Bose–Bose mixture on the two-sublattice honeycomb lattice at filling 1 + 1

Each site of the infinite two-sublattice honeycomb lattice (every bond joins an A to a B) holds any number of bosons a and b, with n = n_a + n_b. An A site (1/2 of all) has 3 neighbours, and a B site has 3 neighbours.
H = −Σ_⟨ij⟩ K_ij + Σ u_i, with K_ij = a_i†a_j + ¼b_i†b_j + h.c. and u = 6n_a(n_a − 1) + 6n_b(n_b − 1) + 6n_a n_b, to which B sites add 10n.
Bound e, the lowest energy per site at mean density ⟨n_a⟩ = 1 and ⟨n_b⟩ = 1.

Bounds and percentage ranges are rounded outwards (lower ends down, upper ends up). Gaps and other percentages come from the printed numbers.

Anderson's bound writes H as a sum of overlapping cluster Hamiltonians h, each at least its lowest level. A chemical potential handles the density: replacing u by v = u − 13n_a − 15n_b shifts e by −28. Each h conserves N = Σ n, so small N can be diagonalized (levels at or near the minimum are rounded down, to certified floors). For the tail of large N, h is bounded by a sum of one-site floors, since K_ij ≤ κ_i + κ_j with κ = n_a + ¼n_b, and minimizing over the composition gives u ≥ (9/2)n² − 6n before the shift on B. Of the coefficients of n_a and n_b, the lower is used for n.
A bond, from A to B, has h = −K₁₂ + (1/3)v₁ + (1/3)v₂. For N = 0…5 the lowest levels, with their (N_a, N_b), are 0, −5.019 (0, 1), −7.902 (1, 1), −9.359 (1, 2), −9.3794 (2, 2), −8.021 (2, 3). For whole n the floor is 1.5n² − (22/3)n ≥ 3n − 17.5 on A and 1.5n² − 4n ≥ 3n − 8 on B, so h ≥ 3N − 25.5, which is at least −7.5 from N = 6 on. So e ≥ 28 + 3/2 × (−9.3794) ≥ 13.930.

For the star of bonds around an A site, let h be 0.74u − 11.87n_a − 12.1n_b at the centre, plus the mean of 0.58u − 9.12n_a − 9.35n_b − 1.98K over its 3 neighbours. For N = 0…12 the lowest levels, with their (N_a, N_b), are 0, −12.107 (0, 1), −19.743 (1, 1), −21.702 (2, 1), −23.217 (3, 1), −24.31 (4, 1), −24.688 (4, 2), −24.849 (4, 3), −24.8557 (4, 4), −24.159 (5, 4), −22.574 (6, 4), −20.39 (7, 4), −17.727 (7, 5). For whole n the floor is 3.33n² − 18.29n ≥ 3.2n − 34.5 on the centre and 0.87n² − (439/150)n ≥ 3.2n − 794/75 on each of 3 tips, so h ≥ 3.2N − 66.26, which is at least −24.66 from N = 13 on.
For the star of bonds around a B site, let h be 0.42u − 6.56n_a − 7.31n_b at the centre, plus the mean of 0.26u − 3.81n_a − 4.56n_b − 1.02K over its 3 neighbours. For N = 0…11 the lowest levels, with their (N_a, N_b), are 0, −3.124 (0, 1), −4.666 (0, 2), −6.191 (0, 3), −7.699 (0, 4), −8.746 (1, 4), −9.636 (2, 4), −10.376 (3, 4), −10.749 (4, 4), −10.731 (5, 4), −10.638 (4, 6), −10.459 (4, 7), and none is below −9.958 from there to N = 14. For whole n the floor is 1.89n² − 5.9n ≥ 1.4n − 7.04 on the centre and 0.39n² − 2.13n ≥ 1.4n − 7.9 on each of 3 tips, so h ≥ 1.4N − 30.74, which is at least −9.74 from N = 15 on.
The stars add up to H with u replaced by u − 15.68n_a − 16.66n_b, so e ≥ 32.34 + 1/2 × (−24.8557) + 1/2 × (−10.749) ≥ 14.537.

Trial states bound e from above. The best Gutzwiller product of one-site states that was found has probabilities P(0), P(1), … ≈ <0.001, 0.017, 0.619, 0.351, 0.013, <0.001, … with |⟨a⟩| = 0.88 and |⟨b⟩| = 0 on A, and <0.001, 0.399, 0.564, 0.037, <0.001, … with |⟨a⟩| = 0.69 and |⟨b⟩| = 0 on B. From its unrounded amplitudes, on-site energy 16.774 and hopping −1.813 give e ≤ 14.961. Products of clusters of 2 sites, holding 1/3 of the bonds, give 14.901.

In the table, a cluster's bonds first have equal weights within a class, each with its share of its ends. Then each u, n_a, n_b and bond gets its own weight. The chemical potential is optimized for every entry. Sectors up to the listed N are certified one by one, on symmetric states, which hold the lowest level by Perron–Frobenius. Gaps from the reweighted bounds to 14.901 are relative to T = 1.87, the size of the hopping energy in the cluster product.
clusters | sites | N ≤ | states in the largest sector | e ≥ (equal) | e ≥ (reweighted) | gap | seconds
bonds | 2 | 18 | 100 | 13.930 | 13.930 | 52% | 1
pairs of adjacent bonds | 3, 3 | 10 | 225 | 14.333 | 14.411 | 26% | 2
stars | 4, 4 | 15 | 3553 | 14.516 | 14.549 | 19% | 24

Once averaged over the lattice's symmetries, a state has the same ⟨n⟩, ⟨u⟩ and ⟨K⟩ throughout each class, and reweighting exploits that. The optimum of the equally weighted stars has these uncertified averages:
part | averages | its best share of the class's u or K
α: 1 A site of degree 3 | ⟨n⟩ = 2.35, ⟨u⟩ = 12.72 | 0.74
β: 3 B sites of degree 1 | ⟨n⟩ = 1.55, ⟨u⟩ = 19.07 | 0.58
3 bonds α–β | ⟨K⟩ = 1.43 | 0.66
γ: 1 B site of degree 3 | ⟨n⟩ = 1.65, ⟨u⟩ = 21.07 | 0.42
δ: 3 A sites of degree 1 | ⟨n⟩ = 2.45, ⟨u⟩ = 14.38 | 0.26
3 bonds γ–δ | ⟨K⟩ = 1.63 | 0.34
After reweighting, ⟨u⟩ = 13.19 on A sites, ⟨u⟩ = 20.38 on B sites and ⟨K⟩ = 1.49 on bonds. Leaving the weights of n, of u or of the bonds unoptimized gives 14.528, 14.541 or 14.548. With all weights free, also making equivalent sites agree on every P(n) up to n = 5 adds nothing visible. Thus 14.549 ≤ e ≤ 14.901, and the Gutzwiller bound is too high by 3.2% to 23% of T.

With the hopping scaled by s, using reweighted pairs of adjacent bonds:
s | e ≥ | Gutzwiller e ≤
1/4 | 15.844 | 15.993
1/2 | 15.464 | 15.755
3/4 | 14.971 | 15.390
5/4 | 13.802 | 14.487
3/2 | 13.152 | 13.978
2 | 11.756 | 12.807
As e is concave in s, the true hopping energy at s = 1 is at least (11.756 − 14.901)/1 = −3.145 and at most (14.901 − 15.844)/0.75 < −1.257.